Certifying the spin gap of a 12-site piece of the triangular lattice in the Hubbard model

The sites, with one orbital each, lie on a triangular grid:

   1   2
 3   4   5   6   7
       8       9
    10  11
      12

The 18 nearest-neighbour bonds are 1–2, 3–4–5–6–7, 10–11–12, 1–3, 1–4, 2–4, 2–5, 4–8, 5–8, 6–9, 7–9, 8–10, 8–11 and 10–12. The Hamiltonian is H = −t Σ hᵢⱼ + U Σ nᵢ↑nᵢ↓, where hᵢⱼ = Σσ (c†ᵢσ cⱼσ + h.c.) hops along a bond. Here t = 1 and U = 3, so energies are in units of t.

For 12 electrons in this finite lattice model, E(S) is the lowest energy with total spin S. Which spin lies lowest, and by how much?

Bounds are rounded outwards (lower ones down, upper ones up). Gaps and ratios come from the rounded numbers.

The one-electron levels are −3.429, −2.412, −2.093, −0.872, −0.096, 0.491, 1 (three times), 1.432, 1.811 and 2.168, so 12 free electrons close a shell below a gap of 0.509. The odd ring on sites 4, 5 and 8 puts the graph outside Lieb's theorem. The table has the first four of the seven possible spins.

S | multiplets | free electrons | E(S) ≤ (Lanczos vector)
0 | 226,512 | −16.82 | −9.1952
1 | 382,239 | −16.31 | −9.1706
2 | 196,625 | −15.22 | −8.6487
3 | 44,044 | −13.35 | −7.5515

The trial states suggest Δ = E(1) − E(0) ≈ 0.0246, but a positive lower bound on Δ needs a lower bound on E(1) above −9.1952. We minimize ⟨H⟩ over moments for which ⟨A†B⟩ is a positive semidefinite matrix, and verify the dual solution in interval arithmetic. The sector enters as ⟨A†Z⟩ = 0 for Z = Σnᵢ − 12 and the total Sᶻ − S and S⁺, which annihilate a multiplet's top state. Moments are averaged over the four permutations of the sites that preserve H. Rung 0 draws A and B from 1, cᵢσ, nᵢ, nᵢ↑nᵢ↓, cᵢ↑cᵢ↓ and the spins Sᵢ, and each later rung adds a family, all together with adjoints, spin-rotated images and i ↔ j.

rung | added | moments | seconds | E(0) ≥ | E(1) ≥ | Δ ≥ | Δ ≤
0 | – | 347 and 635 | 0.4 | −16.0200 | −16.0135 | −6.8183 | 6.8494
1 | nᵢ↓cᵢ↑ on the 12 sites | 486 and 913 | 0.6 | −11.1295 | −10.7617 | −1.5665 | 1.9589
2 | Sᶻᵢcⱼ↑ + S⁻ᵢcⱼ↓ on the 18 bonds | 1270 and 2577 | 8.0 | −9.8439 | −9.7242 | −0.5290 | 0.6733

No rung proves Δ > 0: the last leaves 0.5536 between the bounds on E(1), which is 23 times the expected gap. The differences of each rung's two lower bounds, 0.3678 and 0.1197 from rung 1 on, are only estimates. At rung 1, a rotation-invariant mixture with only ⟨S²⟩ ≥ 2 has 486 moments and gives E(1) ≥ −11.1295, a loss of 0.3678. Keeping Sᶻ = 1 but dropping the condition on S⁺ gives −10.7617, with no loss at these digits.

Some uncertified moments at rung 2, beside the symmetry-averaged trial states', are:

moment | S = 0, optimum | S = 0, trial | S = 1, optimum | S = 1, trial
⟨Sᶻ₁⟩ | 0.000 | 0.000 | 0.034 | −0.022
⟨Sᶻ₂⟩ | 0.000 | 0.000 | 0.083 | 0.126
⟨Sᶻ₃⟩ | 0.000 | 0.000 | 0.106 | 0.171
⟨Sᶻ₄⟩ | 0.000 | 0.000 | 0.032 | 0.024
⟨Sᶻ₅⟩ | 0.000 | 0.000 | 0.022 | −0.031
⟨Sᶻ₆⟩ | 0.000 | 0.000 | 0.098 | 0.229
⟨Sᶻ₇⟩ | 0.000 | 0.000 | 0.102 | 0.025
⟨Sᶻ₈⟩ | 0.000 | 0.000 | 0.014 | −0.023
⟨h₁₂⟩ | 0.972 | 1.083 | 0.952 | 0.974
⟨h₁₃⟩ | 0.905 | 0.815 | 0.932 | 1.018
⟨h₁₄⟩ | 0.723 | 0.734 | 0.692 | 0.708
⟨h₂₄⟩ | 0.505 | 0.352 | 0.523 | 0.433
⟨h₂₅⟩ | 0.781 | 0.862 | 0.781 | 0.878
⟨h₃₄⟩ | 0.901 | 0.992 | 0.881 | 0.846
⟨h₄₅⟩ | 0.695 | 0.620 | 0.704 | 0.643
⟨h₄₈⟩ | 0.915 | 0.980 | 0.899 | 1.046
electrons per orbital at −0.096 | 1.678 | 1.766 | 1.619 | 1.718
electrons per orbital at 0.491 | 1.094 | 0.950 | 0.996 | 0.914
electrons per orbital at 1.000 | 0.461 | 0.470 | 0.521 | 0.497
electrons per orbital at 1.432 | 0.127 | 0.140 | 0.130 | 0.127

For other values of U the first rungs give these lower bounds on Δ.

U | E(0) ≤ | E(1) ≤ | difference | rung 1 | rung 2
−8 | −53.206 | −48.460 | 4.746 | 2.364 | 2.785
−2 | −24.022 | −22.989 | 1.033 | 0.364 | 0.554
1 | −13.832 | −13.547 | 0.285 | −0.005 | 0.179
2 | −11.269 | −11.152 | 0.117 | −0.854 | −0.212
4 | −7.648 | −7.603 | 0.045 | −1.982 | −0.662
8 | −4.469 | −4.297 | 0.172 | −2.086 | −0.470
16 | −2.377 | −2.270 | 0.107 | −1.398 | −0.196